He₂³⁺ at a bond length of 1 in a spheroidal cavity: a lower bound from the local energy, built term by term

An electron moves around two fixed nuclei on the z axis: A, of charge 2, at z = −0.5, and B, of charge 2, at z = 0.5. Its distances are a from A and b from B. A hard wall confines it to a + b ≤ 2. E is the ground-state energy. In atomic units, without the constant Coulomb energy between A and B,
  H = −∇²/2 + V, with V = −2/a − 2/b.
A large variational calculation gives E ≈ −2.03780 (computed). The task is to prove a lower bound without a basis set.

The configurations are |a − b| ≤ 1 ≤ a + b ≤ 2. Let c = (a² + b² − 1)/(2ab), the cosine of the angle between the directions to A and B. The lowest state is unique and has no nodes, so it is a function of a and b that is symmetric in a and b. With Δ = ∇²,
  |∇a|² = 1, |∇b|² = 1, ∇a·∇b = c, Δa = 2/a, Δb = 2/b.

The local energy of φ = exp(−S) is
  W = Hφ/φ = V + ΔS/2 − |∇S|²/2.
For any state ψ of this form, integration by parts gives ⟨ψ|H − W|ψ⟩ = ∫|∇ψ − ψ∇φ/φ|²/2 ≥ 0, so E ≥ inf W (Barta's inequality). Here S must be finite inside the region. It may have cusps, but no kink across a surface, which would add a delta function to W. W is concave in the coefficients of S, so optimizing them is a convex problem with one constraint for each configuration, and only a few constraints are active. Adding a multiple of f to S changes W at the rate Δf/2 − ∇S·∇f. It can raise the best bound by at most its coefficient times the sum of these rates, weighted by the active constraints' Lagrange multipliers. Limits are for ε → 0⁺. Where W diverges, the constraint is that its leading coefficient is not negative, and the rates are those of that coefficient. The rates use the printed coefficients. Multipliers and optimized values are only computed. The multipliers add up to 1, apart from those where W diverges, and negligible ones are left out. “Proved” means that W ≥ the bound, with its denominators cleared, was verified rigorously for all configurations by Bernstein subdivision. Proved bounds are rounded down, and the gaps and their percentages come from the bounds and E as printed.

Start with S = α(a + b) + β ln(2 − a − b), for which
  W = (α − 2)/a + (α − 2)/b − β/(a(2 − a − b)) − β/(b(2 − a − b)) − β/(2 − a − b)² − βc/(2 − a − b)² − (α − β/(2 − a − b))² − c(α − β/(2 − a − b))².
With β = −0.8 and α = 1.2, E ≥ −5.6 is proved, which leaves a gap of 3.6 to the computed E.
At the optimum, the active constraints are:
  (1) a = 1.29, b = 0.29 (on the axis, on the side of B): multiplier 1
  (2) a = 1 + ε, b = ε (at B): εW → α − β − 2, multiplier 8.3
Constraint (1) lies on a = 1 + b, where
  W = (α − 2)/b + (α − 2)/(1 + b) − β/((1 + b)(1 − 2b)) − β/(b(1 − 2b)) − 2β/(1 − 2b)² − (2α − 2β/(1 − 2b))²/2.

Each new term comes from a scan of simple ones, with constants sized from the variational wave function. Every candidate in turn is added, with all the coefficients roughly optimized, and one is picked by how much of the gap it closes, with a penalty for a long Δf. The other candidates shown are sampled afterwards, favouring those that gain, but leaving out any that beat it or nearly tie. Pairs of the candidates shown are tried too, though some may be skipped. A pair is kept only if it looks clearly better than those tried that include the term picked and have no tiny coefficient. The search also tries dropping a term that it added earlier, or changing any constant in it. These tries are reported only when they are adopted.

Round 1. About 45 candidates are tried for a term γf, including these:
  f = (a − b)², Δf = 12 − 4a/b − 4b/a − 4c.
  f = ab/(a + b), Δf = −2(ab − a⁴ − a³b − ab³ − b⁴)/(ab(a + b)³).
  f = ab, Δf = 2a/b + 2b/a + 2c.
  f = (a + b)², Δf = 12 + 4a/b + 4b/a + 4c.
  f = 1/(a² + b²), Δf = −4(2 − a² − b²)/(a² + b²)³.
  f = (a − b)⁶, Δf = 12(a − b)⁵/a − 12(a − b)⁵/b + 60(1 − c)(a − b)⁴.
With all the coefficients optimized again:
  f | rates at (1), (2) | weighted sum | best γ | bound
  (a − b)² | −5.3, −2 | −22 | −0.18 | −2.08
  ab/(a + b) | −2.3, 1 | 6 | 0.89 | −2.52
  ab | −4.1, 1 | 4.2 | 0.81 | −2.51
  (a + b)² | −22, 2 | −5.4 | −0.13 | −4.96
  1/(a² + b²) | 6.3, 0 | 6.3 | 0.18 | −4.40
  (a − b)⁶ | −16, −6 | −66 | −0.068 | −3.15
Keep (a − b)², so that S = α(a + b) + β ln(2 − a − b) + γ(a − b)².
With γ = −0.18, β = −0.998 and α = 0.682, E ≥ −2.08 is proved, which leaves a gap of 0.042.
At the optimum, the active constraints are:
  (1) a = 0.93, b = 0.31 (on the side of B): multiplier 0.98
  (2) a = 1.24, b = 0.64 (on the side of B): multiplier 0.02

Round 2. About 40 candidates are tried for a term δf, including these:
  f = ln(0.5 + a + b), Δf = 2/(a(0.5 + a + b)) + 2/(b(0.5 + a + b)) − 2(1 + c)/(0.5 + a + b)².
  f = (a − b)⁴, Δf = 8(a − b)³/a − 8(a − b)³/b + 24(1 − c)(a − b)².
  f = ln(3 − a − b), Δf = −2/(a(3 − a − b)) − 2/(b(3 − a − b)) − 2(1 + c)/(3 − a − b)².
  f = ln(1 + a + b), Δf = 1/(ab).
With all the coefficients optimized again:
  f | rates at (1), (2) | weighted sum | best δ | bound
  ln(0.5 + a + b) | 0.026, −11 | −0.19 | −0.078 | −2.068
  (a − b)⁴ | 3.3, 1.2 | 3.3 | 0.0060 | −2.059
  ln(3 − a − b) | −0.63, 22 | −0.18 | −0.052 | −2.075
  ln(1 + a + b) | 0.073, −9.3 | −0.11 | −0.13 | −2.069
Keep (a − b)⁴, so that S = α(a + b) + β ln(2 − a − b) + γ(a − b)² + δ(a − b)⁴.
With δ = 0.006, γ = −0.1794, β = −0.999 and α = 0.6779, E ≥ −2.06 is proved, which leaves a gap of 0.022.
At the optimum, the active constraints are:
  (1) a = 0.86, b = 0.39 (on the side of B): multiplier 0.89993
  (2) a = 1.12, b = 0.12 (on the axis, on the side of B): multiplier 0.08
  (3) a = 1.18, b = 0.7 (on the side of B): multiplier 0.02
  (4) a = 1.44, b = 0.44 (on the axis, on the side of B): multiplier 0.00007

Round 3. About 40 candidates are tried for a term ηf, including these:
  f = ab/(3 + a + b), Δf = 2a/(b(3 + a + b)) + 2b/(a(3 + a + b)) + 2c/(3 + a + b) − 2a(2 + c)/(3 + a + b)² − 2b(2 + c)/(3 + a + b)² + 4ab(1 + c)/(3 + a + b)³.
  f = 1/(a + b), Δf = −2/(ab(a + b)³).
  f = ab.
  f = a/(2 + a) + b/(2 + b), Δf = 2/(a(2 + a)) − 4/(2 + a)² + 2a/(2 + a)³ + 2/(b(2 + b)) − 4/(2 + b)² + 2b/(2 + b)³.
  f = ln(3 − a − b).
With all the coefficients optimized again:
  f | rates at (1), (2), (3), (4) | weighted sum | best η | bound
  ab/(3 + a + b) | 0.0132, 1.16, −3.97, −5.26 | 0.025 | 0.24 | −2.0545
  1/(a + b) | 0.63, 1.3, 7.6, 10 | 0.82 | 0.028 | −2.0438
  ab | 0.30, 5.5, −23, −29 | 0.25 | 0.050 | −2.0513
  a/(2 + a) + b/(2 + b) | −0.072, 1.0, −6.1, −8.4 | −0.11 | −0.13 | −2.0535
  ln(3 − a − b) | −0.477, −1.36, 21.4, 27.9 | −0.11 | −0.059 | −2.0551
Keep 1/(a + b), so that S = α(a + b) + β ln(2 − a − b) + γ(a − b)² + δ(a − b)⁴ + η/(a + b).
With η = 0.027, δ = 0.006, γ = −0.1782, β = −0.993 and α = 0.7019, E ≥ −2.0441 is proved, which leaves a gap of 0.0063.
At the optimum, the active constraints are:
  (1) a = 0.81, b = 0.34 (on the side of B): multiplier 0.77
  (2) a = 1.1, b = 0.6 (on the side of B): multiplier 0.13
  (3) a = 1.35, b = 0.35 (on the axis, on the side of B): multiplier 0.06
  (4) a = 1.08, b = 0.08 (on the axis, on the side of B): multiplier 0.04
  (5) a = 1 + ε, b = ε (at B): εW → α − β − 2γ − 4δ − η − 2, multiplier 0.15

Round 4. About 30 candidates are tried for a term ζf, including these:
  f = ln(0.5 + a) + ln(0.5 + b), Δf = 2/(a(0.5 + a)) − 1/(0.5 + a)² + 2/(b(0.5 + b)) − 1/(0.5 + b)².
  f = 1/(a² + b²).
  f = (a − b)⁶.
  f = (a + b)³, Δf = 6a²/b + 30a + 6b²/a + 30b + 12ac + 12bc.
  f = ln(0.3 + (a − b)²), Δf = 4(a − b)/(a(0.3 + (a − b)²)) − 4(a − b)/(b(0.3 + (a − b)²)) + 4(1 − c)/(0.3 + (a − b)²) + 8(a − b)²(c − 1)/(0.3 + (a − b)²)².
  f = ab/(a + b).
With all the coefficients optimized again:
  f | rates at (1), (2), (3), (4), (5) | weighted sum | best ζ | bound
  ln(0.5 + a) + ln(0.5 + b) | 1.23, −7.35, −10.8, 11.7, 2 | 0.11 | no gain (meaning under about 1% of what is left to gain)
  1/(a² + b²) | −1.5, 7.6, 7.2, 5.3, 0 | 0.48 | no gain
  (a − b)⁶ | 1.9, 0.96, −13, −69, −6 | −2.9 | −0.00040 | −2.0429
  (a + b)³ | 12, −62, −87, 38, 3 | −2.1 | −0.0020 | −2.0412
  ln(0.3 + (a − b)²) | −1.4, −0.83, −3.3, −18, −1.5 | −2.3 | −0.00031 | −2.0432
  ab/(a + b) | 0.182, −2.54, −3.76, 6.95, 1 | 0.012 | no gain
Keep (a + b)³, so that S = α(a + b) + β ln(2 − a − b) + γ(a − b)² + δ(a − b)⁴ + η/(a + b) + ζ(a + b)³.
With ζ = −0.002, η = 0.035, δ = 0.006, γ = −0.178, β = −0.9979 and α = 0.7111, E ≥ −2.0414 is proved, which leaves a gap of 0.0036.
At the optimum, the active constraints are:
  (1) a = 0.88, b = 0.41 (on the side of B): multiplier 0.725
  (2) a = 0.735, b = 0.265 (between A and B, on the side of B): multiplier 0.16
  (3) a = 1.14, b = 0.66 (on the side of B): multiplier 0.06
  (4) a = 1.14, b = 0.14 (on the axis, on the side of B): multiplier 0.05
  (5) a = 1.4, b = 0.4 (on the axis, on the side of B): multiplier 0.005
  (6) a = 1 + ε, b = ε (at B): εW → α − β − 2γ − 4δ + 3ζ − η − 2, multiplier 0.34
Constraint (2) lies on a = 0.5 + 0.5ℓ, b = 0.5 − 0.5ℓ for some ℓ, where
  W = 4γ + 24δℓ² + 2(α − β + 3ζ − η − 2)/(1 + ℓ) + 4γℓ/(1 + ℓ) + 8δℓ³/(1 + ℓ) + 2(α − β + 3ζ − η − 2)/(1 − ℓ) − 4γℓ/(1 − ℓ) − 8δℓ³/(1 − ℓ) − (4γℓ + 8δℓ³)²/2.

Round 5. About 25 candidates are tried for a term κf, including these:
  f = a²/(0.2 + a) + b²/(0.2 + b), Δf = 6/(0.2 + a) − 6a/(0.2 + a)² + 2a²/(0.2 + a)³ + 6/(0.2 + b) − 6b/(0.2 + b)² + 2b²/(0.2 + b)³.
  f = (a − b)⁶.
  f = (a − b)²/(1 + (a − b)²), Δf = 2(1 + 2a − 2b − a² + 2ab − b²)(1 − 2a + 2b − a² + 2ab − b²)/(ab(1 + a² − 2ab + b²)³).
  f = 1/(a² + b²).
  f = ln(0.3 + (a − b)²).
With all the coefficients optimized again:
  f | rates at (1), (2), (3), (4), (5), (6) | weighted sum | best κ | bound
  a²/(0.2 + a) + b²/(0.2 + b) | −0.071, 4.9, −14, −0.18, −18, 0 | −0.21 | no gain
  (a − b)⁶ | 1.5, 2.7, 0.74, −38, −11, −6 | −2.4 | −0.00040 | −2.0403
  (a − b)²/(1 + (a − b)²) | −0.20, −0.36, −0.13, −3.1, −0.89, −0.5 | −0.54 | −0.0015 | −2.0405
  1/(a² + b²) | 2.9, −13, 10, 5.5, 9.1, 0 | 0.94 | no gain
  ln(0.3 + (a − b)²) | −1.1, −2.0, −0.59, −9.6, −2.7, −1.5 | −2.2 | −0.00032 | −2.0407
Keep (a − b)⁶, so that S = α(a + b) + β ln(2 − a − b) + γ(a − b)² + δ(a − b)⁴ + η/(a + b) + ζ(a + b)³ + κ(a − b)⁶.
With κ = −0.0004, ζ = −0.002, η = 0.035, δ = 0.00655, γ = −0.17797, β = −0.99799 and α = 0.71092, E ≥ −2.0404 is proved, which leaves a gap of 0.0026.
The search went further, but those steps are left out, as each gained little or was not proved.

In all, S = 0.71092(a + b) − 0.99799 ln(2 − a − b) − 0.17797(a − b)² + 0.00655(a − b)⁴ + 0.035/(a + b) − 0.002(a + b)³ − 0.0004(a − b)⁶
gives E ≥ −2.0404. The gap is 0.073% of the first one. Optimized, all the terms give −2.0403, and leaving out one that was added earlier would give:
  without (a − b)²: −2.42
  without (a − b)⁴: −2.0497
  without 1/(a + b): −2.0528
  without (a + b)³: −2.0429